Bounds on the spin states of a ligand-bridged chain of three spin-1/2 ions, with a hole

The cluster has five orbitals and six electrons, with model parameters in eV:
- ions A, B and C: orbital d₁ at ε = 1; U = 4
- ligands L and M: orbital p at ε = 0; no interaction
Each atom has Σ εᵢnᵢ + U Σ nᵢ↑nᵢ↓. The hopping −t Σσ (c†ᵢσ cⱼσ + h.c.) has t = 1 for A(d₁)–L(p), B(d₁)–L(p), B(d₁)–M(p) and C(d₁)–M(p).

E(S) is this finite model's lowest energy with total spin S, measured from 2 eV, the rounded minimum without hopping. Which spin is lowest, and how much of the Hilbert space does a proof need?

Bounds are rounded outwards (lower ones down, upper ones up, after a tiny safety margin that can shift even round values). Differences and percentages come from the printed numbers.

Write n(s) for an atom with n electrons and spin s. The atomic multiplets used below are
- A, B and C: 0(0) at 0; 1(1/2) at 1; 2(0) at 6
- L and M: 0 for any filling

Sort the states of spin S into classes by the multiplet on each atom, merging classes that differ by a symmetry of the bond pattern. If a state's parts have lengths xₖ, then ⟨H⟩ ≥ Σ fₖxₖ² − 2Σ τₖₗxₖxₗ, where fₖ is class k's atomic energy and τₖₗ, for l < k, is the norm of the hopping between two classes. So this comparison matrix's lowest eigenvalue bounds E(S) from below. The matrix has 25 classes for S = 0 and 19 classes for S = 1, of which the table lists the main ones.

class | A L B M C | f | τ to earlier rows, S = 0 | τ to earlier rows, S = 1 | x² at the bound, S = 0 | true weight
1 | 1(1/2) 2(0) 0(0) 2(0) 1(1/2) | 0 | – | – | 0.294 | 0.339
2 | 1(1/2) 2(0) 1(1/2) 2(0) 0(0) | 0 | – | – | 0.184 | 0.161
3 | 1(1/2) 2(0) 1(1/2) 1(1/2) 1(1/2) | 1 | 2.00 to 1, 1.41 to 2 | 2.00 to 1, 1.41 to 2 | 0.403 | 0.390
4 | 0(0) 2(0) 2(0) 2(0) 0(0) | 4 | – | no such state | 0.001 | 0.001
5 | 1(1/2) 1(1/2) 2(0) 2(0) 0(0) | 5 | 1.00 to 2, 2.00 to 4 | 1.00 to 2 | 0.011 | 0.010
6 | 1(1/2) 2(0) 2(0) 1(1/2) 0(0) | 5 | 1.00 to 2 | 1.00 to 2 | 0.005 | 0.005
7 | 2(0) 1(1/2) 0(0) 2(0) 1(1/2) | 5 | 1.41 to 1 | 1.41 to 1 | 0.021 | 0.023
8 | 2(0) 1(1/2) 1(1/2) 2(0) 0(0) | 5 | 1.00 to 2 | 1.00 to 2 | 0.009 | 0.007
9 | 2(0) 2(0) 0(0) 1(1/2) 1(1/2) | 5 | – | – | 0.001 | 0.0007
10 | 1(1/2) 1(1/2) 2(0) 1(1/2) 1(1/2) | 6 | 1.41 to 3, 2.00 to 5 | 1.41 to 3, 1.41 to 5 | 0.019 | 0.018
11 | 1(1/2) 2(0) 2(0) 0(0) 1(1/2) | 6 | 1.41 to 3, 1.00 to 6 | 1.41 to 3, 1.00 to 6 | 0.013 | 0.012
12 | 2(0) 0(0) 1(1/2) 2(0) 1(1/2) | 6 | 1.41 to 3, 1.00 to 7 | 1.41 to 3, 1.00 to 7 | 0.016 | 0.012
13 | 2(0) 1(1/2) 1(1/2) 1(1/2) 1(1/2) | 6 | 1.00 to 3, 1.41 to 7, 1.41 to 8, 1.41 to 9 | 1.00 to 3, 1.41 to 7, 1.41 to 8, 1.41 to 9 | 0.017 | 0.016
14 | 2(0) 0(0) 2(0) 1(1/2) 1(1/2) | 11 | 2.00 to 10, 1.00 to 12, 1.41 to 13 | 1.41 to 10, 1.00 to 12, 1.41 to 13 | 0.002 | 0.002
the rest | … | … | … | … | 0.004 | 0.003

With their entries unrounded, the whole matrices' lowest eigenvalues are at least −2.718 and −2.680. Next, keep all states below a cut in f. Alone they give an upper bound. Keeping their coupling to the rest, whose own block is replaced by floors from its comparison matrix, gives a lower bound. For S = 0 the cuts keep 3, 7, 22, 34 and 49 of 50 states. The last row is a verified diagonalization, and the others took 0.2 s in all.

method | E(0) | E(1)
classes by charge alone | ≥ −2.718 | ≥ −2.680
classes by multiplet | ≥ −2.718 | ≥ −2.680
cut at 1 eV | [−2.718, 0.001] | [−2.680, 0.001]
cut at 3 eV | [−2.718, −1.732] | [−2.512, −1.732]
cut at 6 eV | [−2.454, −1.938] | [−2.392, −1.934]
cut at 10 eV | [−2.371, −2.325] | [−2.326, −2.302]
cut at 16 eV | [−2.366, −2.365] | [−2.326, −2.325]
all states | [−2.3660, −2.3659] | [−2.3258, −2.3257]

For S = 0 the multiplet bound misses the last row's upper end by 0.3521 eV, or 15% of |E(0)|, which measures the gain from hopping. Making the true state's couplings between classes all negative changes nothing, so the slack comes from its parts not attaining the norms and floors. The ground state is a singlet, as the same diagonalization puts the spins not shown at or above 0.45 eV, and the triplet is 40.1 to 40.3 meV higher. Given its upper bound, the rows down to the cut at 10 eV already exclude the other spin shown.

With every hopping scaled, the bound by multiplet and a numerical eigenvector give these brackets.

factor | E(0) | E(1) | width/|E(0)|
0.25 | [−0.329, −0.272] | [−0.329, −0.272] | 21%
0.5 | [−0.997, −0.849] | [−0.994, −0.845] | 17%
1.5 | [−4.763, −4.201] | [−4.632, −4.047] | 13%
2 | [−7.036, −6.282] | [−6.750, −5.916] | 12%